Bound states of a waveguide junction with four leads

· · · · · · ↑ ·
· · · · · · A B
· · · · · C D ·
← E · F · G H ·
· I · J K L M →
· N O P · Q · ·
← R · S · · · ·

A to S are unit squares. Each arrow continues its row or column to infinity. With hard walls, bound the eigenvalues λₙ of −∇² below the continuum.

Bounds are rounded outwards (lower ones down, upper ones up). Gaps and binding energies come from the printed numbers.

The leads are 1 wide, so the continuum's edge is π² = 9.869604. Hersch's method gives each shared border its own number p, and adds p∫ψ² over that border to the energy on one side and −p∫ψ² on the other, which changes nothing in total. Each piece then separates into intervals with these Robin coefficients at their ends (∞ at walls), and λ₁ is at least the lowest piece's level. The table gives each interval's two coefficients and its ground state, with rounded constants and coordinates measured within the piece, and adds up the exact levels, each rounded down.

piece | x ends: ground state | y ends: ground state | level ≥
A | (∞, 2.64): sin(2.40x) | (−1.68, 2.61): sinh(1.65(1−y) + 0.75) | 5.77 − 2.74 = 3.03
B | (−2.64, ∞): sinh(2.61(1−x)) | (∞, ∞): sin(πy) | −6.83 + 9.86 = 3.03
C | (∞, −0.28): sin(1.37x) | (−0.57, ∞): sin(1.09(1−y)) | 1.87 + 1.18 = 3.05
D | (0.28, ∞): sin(1.73(1−x)) | (−0.6, 1.68): sin(0.230(1−y) + 0.14) | 2.99 + 0.05 = 3.04
E | (2.61, ∞): sin(2.40(1−x)) | (−1.77, ∞): sinh(1.64(1−y)) | 5.75 − 2.70 = 3.05
F | (∞, ∞): sin(πx) | (−2.64, ∞): sinh(2.61(1−y)) | 9.86 − 6.83 = 3.03
G | (∞, 0.02): sin(1.58x) | (0.05, 0.57): cos(0.731y − 0.068) | 2.50 + 0.53 = 3.03
H | (−0.02, ∞): sin(1.56(1−x)) | (0.11, 0.6): cos(0.789y − 0.14) | 2.42 + 0.62 = 3.04
I | (∞, ∞): sin(πx) | (−2.6, 1.77): cosh(2.61(1−y) + 0.83) | 9.86 − 6.79 = 3.07
J | (∞, −1): x | (1.67, 2.64): sin(1.75(1−y) + 0.58) | 3.05
K | (1, −2.6): cosh(2.61x + 0.40) | (∞, ∞): sin(πy) | −6.83 + 9.86 = 3.03
L | (2.6, 0.32): sin(1.33x + 0.47) | (2.64, −0.05): sin(1.12y + 0.40) | 1.77 + 1.26 = 3.03
M | (−0.32, 2.61): sin(0.897(1−x) + 0.33) | (∞, −0.11): sin(1.50y) | 0.80 + 2.24 = 3.04
N | (∞, −1.02): sinh(0.245x) | (1.77, 2.6): cos(1.76y − 0.79) | −0.07 + 3.10 = 3.03
O | (1.02, −2.6): cosh(2.61x + 0.41) | (∞, ∞): sin(πy) | −6.83 + 9.86 = 3.03
P | (2.6, ∞): sin(2.40(1−x)) | (2.64, −1.67): sinh(1.64y + 0.73) | 5.74 − 2.70 = 3.04
Q | (∞, ∞): sin(πx) | (∞, −2.64): sinh(2.61y) | 9.86 − 6.83 = 3.03
R | (2.61, ∞): sin(2.40(1−x)) | (∞, −1.77): sinh(1.64y) | 5.75 − 2.70 = 3.05
S | (∞, ∞): sin(πx) | (∞, −2.64): sinh(2.61y) | 9.86 − 6.83 = 3.03

The leads at A, E, M and R, with p = −2.61, have π² − 2.61² ≥ 3.05. So λ₁ ≥ 3.03.

Cutting off a lead 1.5 widths down with a Robin wall of coefficient κ leaves a tail that costs at least its threshold minus κ². So λₙ is at least the smaller of that and the cut region's n-th level, which finite elements bound by Lehmann–Goerisch. The same functions, with tails that decay at the rate κ, give upper bounds. Binding is the edge minus the upper bound.

n | κ | lower | upper | binding/edge | gap/binding
1 | 2.575 | 3.23698 | 3.23700 | 67.2% | 0.00030%
2 | 2.04 | 5.70598 | 5.70608 | 42.2% | 0.0024%
3 | 1.639 | 7.18033 | 7.18046 | 27.2% | 0.0048%
4 | 1.464 | 7.72330 | 7.72342 | 21.7% | 0.0056%
5 | 1.368 | 7.99647 | 7.99659 | 19.0% | 0.0064%
6 | 1.122 | 8.60900 | 8.60913 | 12.8% | 0.010%
7 | 0.7742 | 9.26988 | 9.27004 | 6.07% | 0.027%
8 | 0.606 | 9.50206 | 9.50217 | 3.72% | 0.030%

Neumann cuts at the arrows' tails leave level 9 at or above 10.16, so exactly eight levels lie below the edge. The maps give the trial probabilities in percent (uncertified), with the sign of ψ, or ± where both signs matter.

n = 1, with under 1% in the leads:
 ·  ·  ·  ·  · <1 <1
 ·  ·  ·  ·  8  9  ·
<1  · <1  · 27 26  ·
<1  · <1  1 16 13  ·
<1 <1 <1  · <1  ·  ·
<1  · <1  ·  ·  ·  ·

n = 2, with 1% in the leads:
  ·   ·   ·   ·   ·  −3  <1
  ·   ·   ·   · −16 −24   ·
 <1   ·  <1   ·  ±7  ±7   ·
 <1   ·  <1  +2 +26 +12   ·
 <1  <1  <1   ·  +2   ·   ·
 <1   ·  <1   ·   ·   ·   ·

n = 3, with 1% in the leads:
  ·   ·   ·   ·   ·  <1  <1
  ·   ·   ·   ·  <1  <1   ·
 <1   ·  +2   ·  <1  <1   ·
 +1   · +29  +6  <1  <1   ·
+10 +12 +33   ·  <1   ·   ·
 +3   ·  +3   ·   ·   ·   ·

n = 4, with 4% in the leads:
  ·   ·   ·   ·   ·  −1  <1
  ·   ·   ·   ·  <1  −1   ·
 +1   ·  −1   ·  <1  +1   ·
 +7   · −11  −4  −1  <1   ·
+42  +7  −3   ·  <1   ·   ·
+16   ·  <1   ·   ·   ·   ·

n = 5, with 10% in the leads:
  ·   ·   ·   ·   · +49 +10
  ·   ·   ·   ·  ±1  +8   ·
 <1   ·  <1   ·  −3  −3   ·
 <1   ·  −1  +1  +8  <1   ·
 +1  <1  −2   ·  +2   ·   ·
 +1   ·  <1   ·   ·   ·   ·

n = 6, with 10% in the leads:
  ·   ·   ·   ·   ·  +5  +1
  ·   ·   ·   ·  −4  ±1   ·
 <1   ·  <1   ·  −4 +11   ·
 <1   ·  <1  −7 −20 +25   ·
 −1  +1  +5   ·  −4   ·   ·
 <1   ·  +1   ·   ·   ·   ·

n = 7, with 33% in the leads:
  ·   ·   ·   ·   ·  <1  <1
  ·   ·   ·   ·  <1  <1   ·
+44   ·  <1   ·  <1  <1   ·
+16   ·  +1  <1  <1  <1   ·
 ±1  −1  <1   ·  <1   ·   ·
 −4   ·  <1   ·   ·   ·   ·

n = 8, with 7% in the leads:
  ·   ·   ·   ·   ·  <1  <1
  ·   ·   ·   ·  <1  <1   ·
 <1   ·  +7   ·  −1  +1   ·
 <1   · +26  +8  −2  +2   ·
 +1  −9 −24   ·  <1   ·   ·
 +5   ·  −7   ·   ·   ·   ·